Band bottom of a square array of quantum dots with plane group p4

A particle in the infinite continuum has H = −∇²/(4π²) + V. The cell is spanned by perpendicular vectors of length 1. With centres in fractional coordinates, V = −0.8 in discs of radius 0.16 centred at (1/4, 0.3), (0.3, 3/4), (0.7, 1/4) and (3/4, 0.7); and V = 0 elsewhere. Bound its least energy E₀.

Bounds are rounded outwards (lower ones down, upper ones up), and each term in a sum's upper bound is rounded up. Percentage widths come from the printed numbers.

The discs fill f = 4×π×0.16² ≈ 0.321699 of the cell. So ⟨V⟩ ≈ −0.257359, its variance is σ² ≈ 0.1397, and −0.8 ≤ E₀ ≤ −0.2573. Wave vectors are listed in the reciprocal basis, so exp(2πi G·r) is periodic for integers G = (h, j), and |G|² = h² + j². The ground state is periodic, and every wave but the constant has kinetic energy t = |G|² ≥ 1. Temple's bound is ⟨V⟩ − σ²/(1 − 0.8 − ⟨V⟩) ≥ −0.563. Capping all those t at 1 lowers H to 1 + V minus the projector on the constant. So E is a lower bound if 1 + V − E is positive, with harmonic mean at least 1. At E = −0.4171 that mean is 1/(0.321699/0.6171 + 0.678301/1.4171) ≈ 1.00004.

The Fourier coefficients are V(G) = V f F S, where F = 2J₁(x)/x at x = 2π|G| × radius, and S is the mean of exp(−2πi G·r) over the centres. Let w sum |V(G)|² over a set of equivalent G, so that by Parseval the w total σ². Among the first shells, it vanishes for (1, 1). Off the constant, H ≥ t − 0.8, so by the Schur complement any E below 0.2 with Σ w/(t − 0.8 − E) ≤ ⟨V⟩ − E is a lower bound. Try E = −0.2955, with F and w calculated from unrounded values:

G | count | t | x | F | S | w | w/(t − 0.5045) ≤
(1, 0) | 4 | 1 | 1.01 | 0.879 | −0.155 | 0.004885 | 0.00986
(2, 0) | 4 | 4 | 2.01 | 0.573 | −0.905 | 0.07116 | 0.02036
(2, 1) | 4 | 5 | 2.25 | 0.488 | −0.139 | 0.00123 | 0.00028
(1, 2) | 4 | 5 | 2.25 | 0.488 | 0.448 | 0.01270 | 0.00283
(2, 2) | 4 | 8 | 2.84 | 0.278 | 0.809 | 0.01339 | 0.00179
(3, 0) | 4 | 9 | 3.02 | 0.221 | 0.405 | 0.00212 | 0.00025
(3, 1) | 4 | 10 | 3.18 | 0.170 | 0.182 | 0.000252 | 0.00003
(1, 3) | 4 | 10 | 3.18 | 0.170 | −0.182 | 0.000252 | 0.00003

The remaining 0.0337, or 24% of σ², has t ≥ 13 and adds at most 0.00270. The total, 0.03813, is under ⟨V⟩ − E ≥ 0.03814, so E₀ ≥ −0.2955, which beats −0.4171.

In real space, cut out a disc of radius 0.226 around each dot, with a free (Neumann) wall, which can only lower the energy. These don't overlap, and H ≥ 0 between them. At E = −0.4167 the radial solution J₀(qr) has q ≈ 3.890, no node, and u′/u ≈ −1.273 at r = 0.16. The outer solution, with decay rate 4.056 and no slope at the wall, has the lower value −1.274 there. Joined, they make a positive u with Hu ≥ Eu, so E₀ ≥ −0.4167, which is no better than −0.2955.

Now keep all waves below t = Λ, and write [g] for a function's matrix in them. Schur's bound subtracts ([V²] − [V]²)/(Λ − 0.8 − E) from [V]. Capping the kinetic energy at Λ replaces [V] by [1/(Λ + V − E)]⁻¹ − Λ + E, since a positive g is at least [1/g]⁻¹. Either way, E is a lower bound if t plus that matrix has no eigenvalue below E.

waves | Λ | Ritz (upper) | Schur | capped | width/(⟨V⟩ − E₀) | time
1 | 1 | −0.25 | −0.47 | −0.42 | 585% | 4 ms
9 | 4 | −0.261 | −0.302 | −0.299 | 131% | 5 ms
21 | 8 | −0.2831 | −0.2909 | −0.2904 | 25% | 5 ms
69 | 25 | −0.2858 | −0.2872 | −0.2872 | 4.8% | 11 ms
193 | 64 | −0.28632 | −0.28663 | −0.28662 | 1.0% | 47 ms
593 | 193 | −0.286415 | −0.286471 | −0.286471 | 0.19% | 0.6 s

So −0.286471 ≤ E₀ ≤ −0.286415. The table's percentages take ⟨V⟩ − E₀ as 0.029056. From 69 waves on, the width falls about as Λ^−1.6. The Ritz state has kinetic energy 0.030, and 40% of its weight in the discs, which fill 32%.

Second-order perturbation theory has Σw/t ≈ 0.00489 + 0.01779 + 0.00025 + 0.00254 + 0.00167 + 0.00024 + 0.00003 + 0.00003, plus at most 0.00260. Its energy, in [−0.2874, −0.2847], isn't placed on either side of E₀ by these bounds.

At other strengths:

V scaled by | ⟨V⟩ | capped, one wave | E₀ from 193 waves
−1 | 0.2574 | 0.1566 | [0.23028, 0.23053]
0.25 | −0.0643 | −0.0737 | [−0.06613, −0.06610]
1 | −0.2574 | −0.4171 | [−0.28662, −0.28632]
4 | −1.0294 | −2.5965 | [−1.5117, −1.5067]